Weighted clusters for the SU(4) Heisenberg model on the stacked Lieb lattice, J = (1, 1, 1)

SU(4) spins, each with four colours, sit on the infinite stacked Lieb lattice (identical layers directly above each other). Its 3D cell has three sites (A, B1, B2), and B1(0,1,0) is B1 shifted by (0,1,0) cells. Each cell's seven bonds form three symmetry classes:
class 1, J₁ = 1: A–B1, A–B1(0,1,0), A–B2, A–B2(1,0,0) (in a layer, making sheets)
class 2, J₂ = 1: A–A(0,0,1) (between layers, making chains)
class 3, J₃ = 1: B1–B1(0,0,1), B2–B2(0,0,1) (between layers, making chains)
H = Σ J Pᵢⱼ counts each bond once. Pᵢⱼ swaps two sites' colours. Bound the ground-state energy per site, e.

Bounds are rounded outwards (lower ones down, upper ones up). Unless stated otherwise, gaps and percentages come from the printed numbers.

Let p₁, p₂, p₃ be the means of ⟨P⟩ over each class. Then e = (4/3)p₁ + (1/3)p₂ + (2/3)p₃. The contents of Young diagrams with at most four rows show 2p₁ + 2p₃ ≥ −3 on a four-arm star (B1, A, A(0,−1,0), B1(0,0,1), B1(0,0,−1)) and 4p₁ + 2p₂ ≥ −3 on a six-arm star (A, B1, B2, A(0,0,1), A(0,0,−1), B1(0,1,0), B2(1,0,0)). Multiplying by 1/3 and 1/6 and summing gives e ≥ −1.5000.

Any state bounds e from above. These repeat a unit along the given cell vectors, perhaps with commuting or disjoint gates on top, so that interval arithmetic can evaluate them on the infinite lattice.
optimized unit | repeated by | e ≤
six unentangled spins | (1,0,0) (0,1,0) (0,0,2) | 10⁻⁶
three 8-site clusters | (1,1,0) (1,−1,2) (1,−1,−2) | −0.6328
three 8-site clusters joined by eleven 2-site gates | (1,1,0) (1,−1,2) (1,−1,−2) | −0.7111

For Anderson's cluster bound, spread one cell's total couplings, 4 for p₁, 1 for p₂ and 2 for p₃, over the matching terms in a cluster, to make an operator W. Averaged over its symmetry copies, ⟨W⟩ = 3e in the ground state, so e ≥ λ/3 for its lowest eigenvalue λ. The weights can be tuned, and other terms added with weights that cancel over equivalent places, since neither changes that average. These are four of 26 clusters tried with tuned weights, each the best trade-off of bound and simplicity in its size range, except III, picked as a weaker contrast:
I, a class-3 bond with four of its six neighbours: B1, B1(0,0,1), A(0,−1,0), A(0,−1,1), A, B1(0,0,−1)
II, A with five of its six neighbours and two further sites: A, B1, B2, B2(1,0,0), A(0,0,1), A(0,0,−1), B1(0,0,1), B1(0,0,−1)
III, a class-3 bond with its six neighbours: B1, B1(0,0,1), B1(0,0,−1), B1(0,0,2), A, A(0,−1,0), A(0,0,1), A(0,−1,1)
IV, a class-1 bond with its eight neighbours: A, B1, A(0,−1,0), B1(0,1,0), A(0,0,1), A(0,0,−1), B1(0,0,1), B1(0,0,−1), B2, B2(1,0,0)

The table has certified lower bounds on e, with the number of free weights in brackets. The gap is from a row's best bound to the best trial state's energy, relative to 1.2944, that state's depth below the infinite-temperature energy 7/12.
cluster | sites | bonds by class | equal weights | tuned weights | added pair terms | added three-site terms | gap | seconds
I | 6 | 3+1+2 | −1.7421 | −1.6825 (3) | −1.6240 (7) | −1.5654 (15) | 66% | 0.3
II | 8 | 5+2+2 | −1.6811 | −1.4669 (2) | −1.4558 (4) | −1.4480 (9) | 57% | 0.9
III | 8 | 4+2+3 | −1.7520 | −1.5848 (1) | −1.5270 (2) | −1.4779 (4) | 59% | 0.7
IV | 10 | 7+2+2 | −1.5067 | −1.3354 (4) | −1.2712 (10) | not run | 43% | 7
On IV, tuned weights close 22% of the gap from −1.5067 and added pair terms 8.1%.

Number the sites of IV from 1 to 10. Each row's terms share its weight evenly.
for | terms | equal weight | mean in a ground state of that W | tuned weight
p₁ | 1–2 | 4/7 | 0.054 | 1.69
p₁ | 1–4 | 4/7 | −0.879 | 0.48
p₁ | 1–9, 1–10 | 8/7 | −0.879 | 0.96
p₁ | 2–3 | 4/7 | −0.963 | 0.31
p₁ | 5–7, 6–8 | 8/7 | −0.756 | 0.56
p₂ | 1–5, 1–6 | 1 | −0.124 | 1
p₃ | 2–7, 2–8 | 2 | −0.753 | 2
Equal weights let p₁ be −0.963 on 2–3 but 0.054 on the equivalent 1–2. Tuning gives these two terms the weights 0.31 and 1.7, and both means become −0.536 in a mixture of the tuned W's lowest states. For the Young diagrams [3,3,2,2], [4,2,2,2], [5,3,1,1], [6,2,1,1], [4,4,1,1], W's lowest levels are −4.0062, −3.9960, −3.9320, −3.9315, −3.9249, and no other sector goes below the least of them. With these rounded weights, interval Cholesky factorization proves W ≥ −4.0062, so e ≥ −1.3354.

That optimum still tells apart operators that the lattice makes equivalent. Added terms equalize the sets (a), (b) and (c) in turn.
set | added terms | mean just before its turn | weight
(a) | P on 1–7, 1–8 | −0.002 | 0.299
(a) | P on 2–5, 2–6 | 0.051 | 0.059
(a) | P on 3–7, 3–8 | −0.753 | −0.417
(a) | P on 4–5, 4–6 | 0.332 | 0.02
(a) | P on 5–9, 5–10, 6–9, 6–10 | 0.332 | 0.039
(b) | P on 2–9, 2–10 | 0.261 | 0.011
(b) | P on 4–9, 4–10 | −0.090 | −0.011
(c) | P on 2–4 | 0.239 | 0.005
(c) | P on 9–10 | −0.323 | −0.005
The seven earlier weights are now 1.249, 0.569, 1.138, 0.716, 0.328, 1, 2. With this rounding, W ≥ −3.8139, so e ≥ −1.2713, a gain of 0.0641. With unrounded weights, the three steps bring 98%, 1% and 1% of the gain. The table's −1.2712 comes from a separate certificate, with the weights tuned to seven decimals.

The best lower bound is the table's entry for IV with added pair terms, whose certificate isn't printed. So −1.2712 ≤ e ≤ −0.7111, which is 0.7111 to 1.2712 below the unentangled state's 0.
uncertified mean | optimum of cluster IV | best trial state | difference × coefficient in e
p₁ | −0.4526 | −0.1912 | 0.3485
p₂ | −0.3797 | −0.3438 | 0.0120
p₃ | −0.8118 | −0.5124 | 0.1996
The last column adds up to 0.5601, which is cluster IV's gap.

Retuning cluster II, without added terms, at other values of J₃ gives these bounds, beside its uncertified means:
J₃ | e ≥ | p₁ | p₂ | p₃
0.25 | −1.2657 | −0.96 | 0.04 | −0.02
0.5 | −1.2919 | −0.90 | 0.01 | −0.30
0.75 | −1.3626 | −0.81 | −0.07 | −0.53
1.25 | −1.5927 | −0.63 | −0.29 | −0.78
1.5 | −1.7269 | −0.60 | −0.31 | −0.82
2 | −2.0096 | −0.56 | −0.33 | −0.87